Bounds from closed walks for the Hubbard model on a chain with four-rings and four sites per cell at n = 1

Spin-½ electrons move on an infinite one-dimensional lattice with sites A, B, C and D in each cell. Each cell's bonds, with the far end's cell offset in brackets, are of three types:
  α: A–B, A–C
  β: B–D, C–D
  γ: C–D(1), D–B(1)
Coordination numbers are 2 for A, 3 for B and C, and 4 for D.

  H = −Σ_bonds t T_ij + Σ_sites U d_i,

with T_ij = Σ_σ (c†_iσ c_jσ + h.c.), n_i = n_i↑ + n_i↓ and d_i = n_i↑ n_i↓. Here t = 1 and U = 6. There is n = 1 electron per site, and e is the ground-state energy per site. What do closed walks prove about e and ⟨d⟩?

Bounds are rounded outwards (lower ones down, upper ones up). Gaps come from the printed bounds, as does the percentage after “at least”, which is rounded down.

The Langer–Mattis bound. The lattice is bipartite, with A and D on one side and B and C on the other, so averaging over particle–hole conjugation makes every ⟨n_iσ⟩ = ½. Then b_iσ = (2n_i,−σ − 1)c_iσ has {b, b†} = 1 and ⟨{c, b†}⟩ = 0, so c and b obey Pauli's principle as two orbitals would. Since d = (c†b + b†c)/4 + n_σ/2, H is quadratic in them apart from U/4 per site, and a level ε of the hopping matrix gives the block [[ε, 0.75], [0.75, 0]] for each spin. Filling the negative levels gives
  e ≥ 1.5 − avg √(ε² + 2.25),
where avg is the mean over that matrix's spectrum. The Fermi sea in a staggered magnetic field ±Δ has ⟨d_i⟩ = ¼ − m_i², m_i being its staggered shift of ⟨n_i↑⟩. With |U|m² ≥ 2Δm − Δ²/|U|,
  e ≤ 1.5 + Δ²/6 − avg √(ε² + Δ²).

At wave number k the levels solve ε⁴ − (6 + 4 cos k)ε² + 2 − 2 cos 2k = 0. Let w count the walks of j steps to each site. Then Σw², averaged over the start, is M_2j = avg ε^2j.
  From A, by j:
    1: 1 on B, C. Σw² = 2.
    2: 2 on A, D; 1 on D(−1), D(1). Σw² = 10.
    3: 5 on B, C; 3 on C(−1), B(1); 1 on C(−2), B(−1), C(1), B(2). Σw² = 72.
    4: 16 on D; 10 on D(−1), A, D(1); 4 on A(−1), A(1); 2 on D(−2), D(2); 1 on A(−2), A(2). Σw² = 598.
    5: 36 on B, C; 30 on C(−1), B(1); 16 on B(−1), C(1); 13 on C(−2), B(2); 3 on B(−2), C(2); 2 on C(−3), B(3). Σw² = 5268.
    6: 132 on D; 95 on D(−1), D(1); 72 on A; 46 on A(−1), A(1); 34 on D(−2), D(2); 16 on A(−2), A(2); 5 on D(−3), D(3); 2 on A(−3), A(3). Σw² = 47772.
  From B (and likewise C), by j:
    1: 1 on D(−1), A, D. Σw² = 3.
    2: 3 on B; 2 on C(−1), C; 1 on C(−2), B(−1), B(1). Σw² = 20.
    3: 8 on D; 7 on D(−1); 5 on A; 3 on A(−1), D(1); 2 on D(−2); 1 on A(−2), A(1). Σw² = 162.
    4: 20 on B; 18 on C(−1); 16 on C; 12 on B(−1), B(1); 10 on C(−2); 4 on C(1); 3 on B(−2), B(2); 2 on C(−3). Σw² = 1406.
    5: 66 on D; 60 on D(−1); 36 on A; 35 on D(1); 30 on A(−1); 27 on D(−2); 16 on A(1); 13 on A(−2); 7 on D(2); 5 on D(−3); 3 on A(2); 2 on A(−3). Σw² = 12618.
  From D, by j:
    1: 1 on C(−1), B, C, B(1). Σw² = 4.
    2: 4 on D; 2 on D(−1), A, D(1); 1 on A(−1), A(1). Σw² = 30.
    3: 8 on B, C; 7 on C(−1), B(1); 3 on B(−1), C(1); 2 on C(−2), B(2). Σw² = 252.
    4: 30 on D; 20 on D(−1), D(1); 16 on A; 10 on A(−1), A(1); 5 on D(−2), D(2); 2 on A(−2), A(2). Σw² = 2214.
    5: 66 on B, C; 60 on C(−1), B(1); 35 on B(−1), C(1); 27 on C(−2), B(2); 7 on B(−2), C(2); 5 on C(−3), B(3). Σw² = 19968.
    6: 252 on D; 188 on D(−1), D(1); 132 on A; 95 on A(−1), A(1); 74 on D(−2), D(2); 34 on A(−2), A(2); 12 on D(−3), D(3); 5 on A(−3), A(3). Σw² = 183268.
Carried on to j = 6, this gives M_2 = (2 + 2 × 3 + 4)/4 = 3, M_4 = (10 + 2 × 20 + 30)/4 = 20, M_6 = (72 + 2 × 162 + 252)/4 = 162, M_8 = (598 + 2 × 1406 + 2214)/4 = 1406, M_10 = 12618 and M_12 = 115520.

In x = ε², the square root has negative even derivatives and positive odd ones. So Gauss's quadrature overestimates its mean, and Radau's, with an extra node at x = 0, underestimates it.
  One Gauss node, at M_2: e ≥ 1.5 − √(3 + 2.25) ≥ −0.7913.
  One Radau node, at M_4/M_2 = 20/3 with weight M_2²/M_4 = 0.45, and Δ = 2.6: 1.5 + 169/150 − (0.55) × 2.6 − (0.45)√(20/3 + 6.76) gives e ≤ −0.4522.
More nodes are zeros of the orthogonal polynomials P_(j+1) = εP_j − a_j P_(j−1), with a_j = 3, 11/3, 86/33, 993/473, 38478/14233, 966167/385946. Each sum is of weight × square root, and its bound is certified from unrounded values.
  Gauss, to M_6: 11x² − 102x + 86 = 0 at 0.93803 and 8.33470; 0.72123 × 1.78551 + 0.27877 × 3.25341 ≈ 2.19472, so e ≥ −0.6948.
  Radau, to M_8, Δ = 2.6: 43x² − 489x + 938 = 0 at 2.44303 and 8.92907; 0.35288 × 2.60000 + 0.42833 × 3.03365 + 0.21879 × 3.96094 ≈ 3.08351, so e ≤ −0.4568.
  Gauss, to M_10: 331x³ − 4659x² + 15518x − 6996 = 0 at 0.53285, 4.28436 and 9.25832; 0.58160 × 1.66819 + 0.23796 × 2.55624 + 0.18044 × 3.39239 ≈ 2.19063, so e ≥ −0.6907.
  Radau, to M_12, Δ = 2.6: 1166x³ − 19331x² + 87859x − 88318 = 0 at 1.40011, 5.71852 and 9.46027; 0.25441 × 2.60000 + 0.42518 × 2.85659 + 0.16743 × 3.53249 + 0.15298 × 4.02744 ≈ 3.08359, so e ≤ −0.4569.
Walks of 16, 24 or 32 steps give −0.6903 ≤ e ≤ −0.4569, in <0.1 s. By Radau's rule the lower formula is at most −0.6902.

Anderson's bound instead spreads one cell of H − μN over equivalent terms of an operator h on the sites A0 B0 C0 D0 B1 D1, numbered from 1, and takes its lowest level over all particle numbers. Sites are named by position, so B1 is site B of cell 1. The best weights, at μ = 3, round to
  h = −0.48 T_12 − 1.52 T_13 − 0.18 T_24 − 1.33 T_34 − 0.49 T_56 − 1.58 T_36 − 0.42 T_45 + 6 d_1 − 0.35 d_2 + 11.84 d_3 + 0.51 d_5 + 2.46 d_4 + 3.54 d_6 − 3 n_1 + 0.17 n_2 − 5.92 n_3 − 0.25 n_5 − 1.23 n_4 − 1.77 n_6.
With 0, 1, 2, … electrons the lowest levels are about 0.00, −7.23, −11.19, −13.18, −14.28, −14.704, −14.708, −14.713, −14.28, −13.18, −11.19, −7.23, 0.00. The proved minimum gives e ≥ [−14.7129 + 3 × 4]/4 ≥ −0.6783. A separate certificate, not shown, has less rounded coefficients, and its own minimum over all particle numbers gives −0.6770.
Below, U varies, and the best bounds' gap is relative to |upper bound|.
U | Langer–Mattis | cluster | upper bound | gap
1.5 | −1.1403 | −1.2723 | −1.0565 | 7.9%
3 | −0.9432 | −1.0168 | −0.7606 | 24%
6 | −0.6903 | −0.6770 | −0.4569 | 48%
12 | −0.4341 | −0.3763 | −0.2438 | 54%
24 | −0.2396 | −0.1916 | −0.1241 | 54%
The cluster is better at U = 6, 12 and 24. At large U the two formulas tend to −6/|U| and −3/|U|.

At U = 6, a matrix-product state of bond dimension 100 improves the upper bound to −0.5326, so at least 32% of the gap between the two 32-step bounds lies on the upper side. Thus −0.6770 ≤ e ≤ −0.5326. The lower bound comes from the separate certificate for the cluster. Since e is concave in U with slope ⟨d⟩, the chord to U = 12 gives ⟨d⟩ ≥ (−0.3763 + 0.5326)/6 ≥ 0.026, and that to U = 1.5 gives ⟨d⟩ ≤ (−0.5326 + 1.1403)/4.5 ≤ 0.136. Uncertified, the lower formula's slope is 0.064, and the best trial state has 0.067.